Casimir bounds for Mn₁₂ as a 12-site fragment of the face-centred cubic lattice

All 12 sites are Mn³⁺ (s = 2). H = Σ J Sᵢ·Sⱼ over 23 bonds (model values, cm⁻¹):
J = −8 on 1–5, 1–6, 2–4, 2–6, 4–6, 5–6, 7–8, 7–10, 7–11, 7–12, 8–10, 11–12
J = 4 on 1–2, 1–3, 1–4, 3–5, 3–6, 6–7, 7–9, 8–12, 9–11, 9–12, 10–12
Bound E₀, the lowest of its 2.4×10⁸ energies, by splitting H into solvable pieces.

Bounds are rounded outwards (lower ones down, upper ones up). Gaps, the slack and its shares come from the printed numbers.

If H is a sum of pieces, E₀ is at least the sum of their lowest eigenvalues. S(A) sums the spins on the sites A, so S(A)² = Σ s(s+1) + 2Σ Sᵢ·Sⱼ. Two such spins of sizes a and b, coupled to c (written a ⊗ b → c), have S(A)·S(B) = [c(c+1) − a(a+1) − b(b+1)]/2. Images are under the 8 symmetries generated by (8 10), (2 4) and (1 12)(2 8)(3 9)(4 10)(5 11)(6 7).

Minimizing each bond, E₀ ≥ −11×4×2×(2 + 1) − 12×8×2×2 = −648. That would need S₁·S(2,3,4) = −3×6 = −18, below its minimum −14.

A star is a site with some of its neighbours. A linear program shares the couplings among stars:
  4 S₁·S(2,3,4) ≥ −4×2×(6 + 1) = −56; likewise S₁₂·S(8,9,10)
  4 S₃·S(5,6) ≥ −4×2×(4 + 1) = −40; likewise S₉·S(7,11)
  −8 S₁·S₅ ≥ −8×2×2 = −32; likewise S₁₁·S₁₂
  −8 S₁·S₆ ≥ −8×2×2 = −32; likewise S₇·S₁₂
  −8 S₂·S₄ ≥ −8×2×2 = −32; likewise S₈·S₁₀
  −8 S₂·S₆ ≥ −8×2×2 = −32; likewise S₄·S₆, S₇·S₈ and S₇·S₁₀
  −8 S₅·S₆ ≥ −8×2×2 = −32; likewise S₇·S₁₁
  4 S₆·S₇ ≥ −4×2×(2 + 1) = −24
So E₀ ≥ −2×56 − 2×40 − 2×32 − 2×32 − 2×32 − 4×32 − 2×32 − 24 = −600. Triangles and tetrahedra such as S(1,2,4,6)² gain nothing. Bicliques such as S(1,6)·S(2,3,4,5) gain nothing.

S(A)², S(B)² and S(A)·S(B) commute, so mixed pieces are solvable too, bonded or not:
  4 S₃·S(1,5,6) + (2/3) S(1,5,6)² is least at 2 ⊗ 6 → 4: 4×(−14) + (2/3)×42 = −28 [2 images]
  −2 S₆·S(1,2,4) + (2/5) S(1,2,4)² is least at 2 ⊗ 5 → 7: −2×10 + (2/5)×30 = −8 [2 images]
  −(28/3) S₅·S(1,6) + (7/3) S(1,6)² is least at 2 ⊗ 4 → 6: −(28/3)×8 + (7/3)×20 = −28 [2 images]
  −6 S₆·S(1,2) + (8/5) S(1,2)² is least at 2 ⊗ 3 → 5: −6×6 + (8/5)×12 = −84/5 [4 images]
  −(44/5) S₂·S₄ ≥ −(44/5)×2×2 = −176/5; likewise S₈·S₁₀
  4 S₆·S₇ ≥ −4×2×(2 + 1) = −24
Pairs in several pieces get their full J: 16/5 + 4/5 = 4 on 1–2; 4/3 − 28/3 = −8 on 1–5, 5–6; 14/3 + 4/3 − 2 − 2×6 = −8 on 1–6; 4/5 − 44/5 = −8 on 2–4; −2 − 6 = −8 on 2–6 (and pairs equivalent by symmetry). Subtract the squares' s(s+1) terms, (428/15)×6 = 856/5. So E₀ ≥ −2×28 − 2×8 − 2×28 − 4×84/5 − 2×176/5 − 24 − 856/5 = −2304/5.

Any state's mean energy bounds E₀ from above. A collinear state with 3, 7, 8, 10, 11, 12 down frustrates 1–2, 1–4, 8–12, 10–12 and gives −12×32 − 7×16 + 4×16 = −432. In a coupled state Sᵢ acts as gᵢS(A) (projection theorem), with g = 1 at first. Joining A to B adds the energy K times the product S(A)·S(B), where K = Σ J gᵢgⱼ over the bonds between them:
  Align S(1,5,6) to 6: g = 1/3, inner bonds −3×8×4 = −96.
  Align S(2,4) to 4: g = 1/2, inner bonds −8×4 = −32.
  Align S(7,11,12) to 6: g = 1/3, inner bonds −3×8×4 = −96.
  Align S(8,10) to 4: g = 1/2, inner bonds −8×4 = −32.
  S(1,5,6) with S₃, 6 ⊗ 2 → 4: product (20 − 42 − 6)/2 = −14, K = 3×4×(1/3) = 4, energy −56; g scales by (42 − 14)/20 = 7/5 and −2/5.
  S(7,11,12) with S₉, 6 ⊗ 2 → 4: product (20 − 42 − 6)/2 = −14, K = 3×4×(1/3) = 4, energy −56; g scales by (42 − 14)/20 = 7/5 and −2/5.
  S(7,9,11,12) with S(8,10), 4 ⊗ 4 → 8: product (72 − 20 − 20)/2 = 16, K = −2×8×(7/15)×(1/2) + 2×4×(7/15)×(1/2) = −28/15, energy −448/15; g scales by 1/2 and 1/2.
  S(2,4) with S(7…12), 4 ⊗ 8 → 4: product (20 − 20 − 72)/2 = −36, K = 0, energy 0; g scales by (20 − 36)/20 = −4/5 and 9/5.
  S(1,3,5,6) with S(2,4,7…12), 4 ⊗ 4 → 0: product (0 − 20 − 20)/2 = −20, K = 2×4×(−2/5)×(7/15) − 2×8×(−2/5)×(7/15) + 4×(21/50)×(7/15) = 854/375, energy −3416/75.
So E₀ ≤ −2×96 − 2×32 − 2×56 − 448/15 − 3416/75 = −33256/75, with S = 0.

method | certified E₀ | relative gap to −450.09
23 bonds | ≥ −648.00 | 44%
+ 198 stars | ≥ −600.00 | 33%
+ 20 triangles and tetrahedra | ≥ −600.00 | 33%
+ 30 bicliques | ≥ −600.00 | 33%
13 pieces as above | ≥ −460.80 | 2.4%
SDP, ⟨O†O⟩ ≥ 0 for O linear in the spins (26 moments, <0.1 s) | ≥ −648.81 | 44%
SDP, O quadratic (654 moments, 0.7 s) | ≥ −451.71 | 0.36%
collinear | ≤ −432.00 | 4.0%
coupled | ≤ −443.41 | 1.5%
matrix-product state (80 multiplets kept, S = 0, 1 s) | ≤ −450.09 | 0

Uncertified ⟨Sᵢ·Sⱼ⟩, averaged over images, in the matrix-product state (coupled state in brackets): 1.03 (3.73) on 1–2, −4.55 (−4.67) on 1–3, 3.79 (4.00) on 1–5, 3.12 (4.00) on 1–6, 4.00 (4.00) on 2–4, 3.34 (3.73) on 2–6, −4.73 (−4.67) on 3–5, −4.16 (−4.67) on 3–6, 3.76 (4.00) on 5–6, −4.38 (−3.92) on 6–7. The last split's slack, −450.09 + 460.8 = 10.71, divides among its pieces by how far their means in that state (from unrounded correlations) exceed their minima:
piece | mean | minimum | share with images
4 S₆·S₇ | −17.53 | −24 | 60%
−6 S₆·S(1,2) + 1.6 S(1,2)² | −16.23 | −16.8 | 21%
−2 S₆·S(1,2,4) + 0.4 S(1,2,4)² | −7.54 | −8 | 9%
4 S₃·S(1,5,6) + (2/3) S(1,5,6)² | −27.58 | −28 | 8%
−(28/3) S₅·S(1,6) + (7/3) S(1,6)² | −27.908 | −28 | 2%
−8.8 S₂·S₄ | −35.2 | −35.2 | 0%